Density-matrix bounds for H₂BBO as the orbital space grows

The model geometry is planar C2v, with these bond lengths in Å: B1–O 1.20; B1–B2 1.68; B2–H1, B2–H2 1.20. Angles: O–B1–B2 180°, H1–B2–B1 120°. H(M) is the Coulomb Hamiltonian of 10 electrons in the 5 highest filled orbitals of restricted Hartree–Fock/cc-pVDZ and the first M − 5 of their MP2 natural virtual orbitals, with 5 inner orbitals (5 a₁) kept full. This finite model is defined by its integrals in double precision, and its lower bounds say nothing about the continuum.

Orbitals (C2v labels; main atomic weights; outer means beyond the valence shells):
1 (a₁): on O; O 2p 76%, O 2s 11%
2 (b₂): σ(B–H); B2 2p 42%, H 1s 36%
3 (a₁): σ(B1–B2); B2 2p 47%, H 1s 17%, B1 2p 15%
4 (b₁): π(B1–O); O 2p 75%, B1 2p 23%
5 (b₂): in-plane π(B1–O); O 2p 66%, B1 2p 14%
6 (b₁): π*(B1–O); B1 2p 66%, O 2p 22%, non-valence 10%
7 (b₂): in-plane π*(B1–O); B1 2p 67%, O 2p 20%, non-valence 11%
8 (a₁): partly outer
9 (b₂): σ*(B–H); H 1s 45%, B2 2p 41%, non-valence 14%
10 (a₁): σ*(B1–B2); B2 2p 43%, H 1s 15%, non-valence 19%

E(M) is its lowest singlet eigenvalue, in millihartree (mEh) from the Hartree–Fock determinant Φ, at −125.4237 hartree. How tight are the lower bounds at M = 6, 7, 8, 9 and 10, and does a bound for one space hold in the next?

Energy bounds are rounded outwards (lower ones down, upper ones up), and the tabulated MP2, CCSD and CCSD(T) energies towards E. The gaps and percentages that follow come from the printed numbers, and are rounded up where marked ≤.

⟨H⟩ is linear in the one- and two-electron density matrices (the moments), so its minimum under conditions that every state obeys is a lower bound, here certified in interval arithmetic. The minimizing moments are called the optimum. With annihilators a, occupations n = a†a and their total N, ⟨B†B⟩ ≥ 0 for any linear combination B of monomials aa (D), a†a† (Q) or a†a (G). For aaa (T1) or a†aa (T2), the three-electron terms cancel in ⟨B†B + BB†⟩ ≥ 0. The moments are spin-invariant, and obey the sum rules ⟨X(N − 10)⟩ = ⟨XS_z⟩ = 0 for X = 1 or a†a.

The MP2 occupations of orbitals 6 to 10 are 0.042, 0.040, 0.019, 0.0081, 0.0078. Full CI gives the trial states Ψ, which are numerically exact.
M | determinants | totally symmetric singlet functions | distinct moments | E ≤
6 | C(6,5)² = 36 | 9 | 120 | −22.9570
7 | C(7,5)² = 441 | 60 | 209 | −67.924
8 | C(8,5)² = 3,136 | 326 | 337 | −103.463
9 | C(9,5)² = 15,876 | 1,408 | 534 | −111.305
10 | C(10,5)² = 63,504 | 5,068 | 806 | −119.827

Lower bounds, each with its gap over the correlation energy −E(M) and its seconds:
M | DQ | DQG | DQG+T1 | DQG+T1+T2
6 | −22.9571 (≤ 0.00044%, 0.07) | −22.9571 (≤ 0.00044%, 0.1) | −22.9571 (≤ 0.00044%, 0.2) | −22.9571 (≤ 0.00044%, 0.6)
7 | −238.1 (251%, 0.1) | −69.675 (2.6%, 0.3) | −69.367 (2.1%, 0.4) | −68.337 (0.61%, 1.7)
8 | −607 (487%, 0.2) | −106.89 (3.3%, 0.4) | −105.91 (2.4%, 0.8) | −103.874 (0.40%, 4.2)
9 | −715 (542%, 0.4) | −117.81 (5.8%, 0.8) | −114.85 (3.2%, 1.7) | −111.754 (0.40%, 11)
10 | −1432 (1095%, 0.9) | −130.10 (8.6%, 1.5) | −124.72 (4.1%, 3.6) | −120.336 (0.42%, 27)
At M = 6 there are only two holes, for which Q is exact.

At M = 7 (moments are uncertified), the DQG optimum violates T1, for example on orbitals 4 [π(B1–O)], 6 [π*(B1–O)] and 7 [in-plane π*(B1–O)]. Take B₁ = a₇↑a₆↑a₄↓ and B₂ = a₇↓a₆↑a₄↑ (braces are anticommutators).
rounded mean of | Ψ | DQG
{B₁†, B₁} = n₄↓n₆↑n₇↑ + (1−n₄↓)(1−n₆↑)(1−n₇↑) = 1 − n₄↓ − n₆↑ − n₇↑ + n₄↓n₆↑ + n₄↓n₇↑ + n₆↑n₇↑ | 0.00623 | 0.00584
{B₂†, B₂} = n₄↑n₆↑n₇↓ + (1−n₄↑)(1−n₆↑)(1−n₇↓) | 0.00066 | 0.00117
{B₁†, B₂} = [n₆↑ + (1−n₆↑)]a†₄↓a†₇↑a₇↓a₄↑ = a†₄↓a†₇↑a₇↓a₄↑ | 0.00198 | 0.00284
In the last column the cross term's size exceeds the Cauchy–Schwarz limit √(0.00584×0.00117) = 0.00261. For B = B₁ − 2B₂, ⟨B†B + BB†⟩ = 0.00584 + 4×0.00117 − 4×0.00284 = −0.00084, against 0.00095 in Ψ. Alone, this 2×2 block gives E ≥ −69.670, closing 0.3% of the gap.

At M = 7, the DQG optimum violates T2, for example on orbitals 4 [π(B1–O)], 6 [π*(B1–O)] and 7 [in-plane π*(B1–O)]. Take B₁ = a†₇↓a₇↑a₆↑ and B₂ = a†₄↓a₆↑a₄↑.
rounded mean of | Ψ | DQG
{B₁†, B₁} = n₆↑n₇↑(1−n₇↓) + (1−n₆↑)(1−n₇↑)n₇↓ = n₇↓ + n₆↑n₇↑ − n₆↑n₇↓ − n₇↑n₇↓ | 0.00627 | 0.00574
{B₂†, B₂} = n₄↑(1−n₄↓)n₆↑ + (1−n₄↑)n₄↓(1−n₆↑) | 0.00065 | 0.00099
{B₁†, B₂} = −[n₆↑ + (1−n₆↑)]a†₄↓a†₇↑a₇↓a₄↑ = −a†₄↓a†₇↑a₇↓a₄↑ | −0.00198 | −0.00284
In the last column the cross term's size exceeds the Cauchy–Schwarz limit √(0.00574×0.00099) = 0.00238. For B = B₁ + 2B₂, ⟨B†B + BB†⟩ = 0.00574 + 4×0.00099 − 4×0.00284 = −0.00166, against 0.00095 in Ψ. Alone, this 2×2 block gives E ≥ −69.657, closing 1.0% of the gap.

At M = 8, the DQG optimum violates T1, for example on orbitals 1 [on O], 4 [π(B1–O)] and 6 [π*(B1–O)]. Take B₁ = a₄↑a₁↓a₁↑ and B₂ = a₆↓a₆↑a₄↑.
rounded mean of | Ψ | DQG
{B₁†, B₁} = n₁↑n₁↓n₄↑ + (1−n₁↑)(1−n₁↓)(1−n₄↑) = 1 − n₁↑ − n₁↓ − n₄↑ + n₁↑n₁↓ + n₁↑n₄↑ + n₁↓n₄↑ | 0.9682 | 0.9676
{B₂†, B₂} = n₄↑n₆↑n₆↓ + (1−n₄↑)(1−n₆↑)(1−n₆↓) | 0.0009 | 0.0004
{B₁†, B₂} = [n₄↑ + (1−n₄↑)]a†₁↑a†₁↓a₆↓a₆↑ = a†₁↑a†₁↓a₆↓a₆↑ | −0.0223 | −0.0312
In the last column the cross term's size exceeds the Cauchy–Schwarz limit √(0.9676×0.0004) = 0.0197. For B = B₁ + 21B₂, ⟨B†B + BB†⟩ = 0.9676 + 441×0.0004 − 42×0.0312 = −0.1664, against 0.4285 in Ψ. Alone, this 2×2 block gains next to nothing.

At M = 8, the DQG optimum violates T2, for example on orbitals 1 [on O], 3 [σ(B1–B2)] and 8 [partly outer]. Take B₁ = a†₈↓a₃↑a₁↑ and B₂ = a†₁↓a₈↑a₁↑.
rounded mean of | Ψ | DQG
{B₁†, B₁} = n₁↑n₃↑(1−n₈↓) + (1−n₁↑)(1−n₃↑)n₈↓ = n₈↓ + n₁↑n₃↑ − n₁↑n₈↓ − n₃↑n₈↓ | 0.9841 | 0.9837
{B₂†, B₂} = n₁↑(1−n₁↓)n₈↑ + (1−n₁↑)n₁↓(1−n₈↑) | 0.0006 | −0.0001
{B₁†, B₂} = [n₁↑ + (1−n₁↑)]a†₁↓a†₃↑a₈↓a₈↑ = a†₁↓a†₃↑a₈↓a₈↑ | 0.0135 | 0.0169
The last column's −0.0001 for B₂ is already impossible, and the cross term makes it worse. For B = B₁ − 35B₂, ⟨B†B + BB†⟩ = 0.9837 − 1225×0.0001 − 70×0.0169 = −0.3218, against 0.7741 in Ψ. Alone, this 2×2 block gives E ≥ −106.86, closing 0.9% of the gap.

The best bounds enclose the fall in E at each step. The last two columns name the first trial state that lies below the smaller space's lower bound.
step | at least | at most | undercuts DQG | undercuts DQ
6 → 7 | −22.9571 − (−67.924) = 44.9669 | −22.9570 − (−68.337) = 45.38 | M = 7 | M = 7
7 → 8 | −68.337 − (−103.463) = 35.126 | −67.924 − (−103.874) = 35.95 | M = 8 | none here
8 → 9 | −103.874 − (−111.305) = 7.431 | −103.463 − (−111.754) = 8.291 | M = 9 | none here
9 → 10 | −111.754 − (−119.827) = 8.073 | −111.305 − (−120.336) = 9.031 | M = 10 | none here
So a bound does not carry over: the best one for M = 6, 7, 8 or 9 is provably false in the next space.

Floating-point approximations, and the side of E(M) on which the bounds put them:
M | MP2 | CCSD | CCSD(T)
6 | −14.7 above | −22.9571 undecided | −22.9571 undecided
7 | −58.8 above | −66.94 above | −67.57 above
8 | −103.99 below | −101.84 above | −102.74 above
9 | −109.78 above | −109.65 above | −110.55 above
10 | −116.2 above | −118.09 above | −119.04 above
With all 42 virtual orbitals, MP2 gives −230.7.